Ground state of a quantum tree with four Dirichlet ends

The wires are AC, EF of length 1; AB, AD, CE, FG, EO, FO of length 2; GH, GI, AO, CO of length 3. On each, the Hamiltonian is −d²/dx². At an end marked O, ψ = 0. At the vertices A to I, ψ is continuous and its outgoing slopes add up to zero. Bound the lowest level λ₁.

Bounds are rounded outwards (lower ones down, upper ones up), and the tabulated energies are rounded up. Gaps come from the printed bounds.

The total length is 26, and cutting AB, AD, FG, GH or GI would isolate a part from O, so rearrangement onto an interval with one free end gives λ₁ ≥ π²/2704 ≥ 0.00365.

The torsion function w solves −w″ = 1. Its vertex values, named after the vertices, obey Σ(own − neighbour's)/ℓ = Σℓ/2, summed over a vertex's wires, of lengths ℓ:

14A − 3B − 6C − 3D = 24
−A + B = 2
−6A + 11C − 3E = 18
−A + D = 2
−C + 4E − 2F = 5
−2E + 4F − G = 5
−3F + 7G − 2H − 2I = 24
−2G + 2H = 9
−2G + 2I = 9

So (A, B, C, D, E, F, G, H, I) = (2331, 2675, 2076, 2675, 1918, 2368, 4776, 5550, 5550)/172.

wire | ℓ | w, with x from the first end | maximum | ∫w | ∫w²
AB | 2 | 2331/172 + 2x − x²/2 | 15.55 at B | 29.771 | 443.9
AC | 1 | 2331/172 − 169x/172 − x²/2 | 13.55 at A | 12.894 | 166.4
AD | 2 | 2331/172 + 2x − x²/2 | 15.55 at D | 29.771 | 443.9
CE | 2 | 519/43 + 93x/172 − x²/2 | 12.22 at x = 93/172 | 23.888 | 285.5
EF | 1 | 959/86 + 134x/43 − x²/2 | 592/43 at F | 12.543 | 157.9
FG | 2 | 592/43 + 8x − x²/2 | 1194/43 at G | 42.202 | 923.2
GH | 3 | 1194/43 + 3x − x²/2 | 32.267 at H | 3969/43 | 2845.3
GI | 3 | 1194/43 + 3x − x²/2 | 32.267 at I | 3969/43 | 2845.3
AO | 3 | 2331/172 − 519x/172 − x²/2 | 13.55 at A | 22.578 | 216.2
CO | 3 | 519/43 − 217x/86 − x²/2 | 519/43 at C | 20.355 | 174.9
EO | 2 | 959/86 − 787x/172 − x²/2 | 11.15 at E | 11.818 | 90.6
FO | 2 | 592/43 − 253x/43 − x²/2 | 592/43 at F | 14.434 | 135.8

For a positive function, the least value of −w″/w is a lower bound (Barta), so λ₁ ≥ 1/max w ≥ 0.03099. As a trial state, w gives λ₁ ≤ ∫w/∫w² ≈ 404.9/8729, at most 0.04639.

Grounding one more vertex (ψ = 0 there) gives a lowest level of at most λ₂. The new torsion function peaks at 30.21 for A, 31.30 for B, 117/4 for C, 31.30 for D, 149/6 for E, 37/2 for F, 601/44 for G, 15.95 for H and 15.95 for I. With G grounded it has A = 513/44, B = 601/44, C = 105/11, D = 601/44, E = 125/22, F = 45/11, H = 9/2, I = 9/2 and peaks at B and at D, so Barta gives λ₂ ≥ 0.0732.

With more digits, the energy of w is 404.859/8728.85 ≈ 0.0463817, and its variance is 26/8728.85 − 0.0463817² ≈ 0.00082737. Temple's bound is 0.0463817 − 0.00082737/(0.0732 − 0.0463817), so λ₁ ≥ 0.01553, no better than Barta's 0.03099. Each further step solves −v″ = w and replaces w by v. The table gives its energy and variance, and Temple's bound both with λ₂ ≥ 0.0732 and with λ₂ ≥ 0.1, which an exact count of levels proves.

step | upper | variance | lower, with 0.0732 | with 0.1 | smaller gap/upper | time so far
1 | 0.046382 | 0.00082737 | 0.01553 | 0.03095 | 33% | <1 ms
2 | 0.040763 | 6.33×10⁻⁵ | 0.03881 | 0.03969 | 2.6% | 2 ms
3 | 0.039896 | 9.9×10⁻⁶ | 0.03959 | 0.03973 | 0.42% | 5 ms
4 | 0.039758 | 1.55×10⁻⁶ | 0.039711 | 0.039732 | 0.065% | 7 ms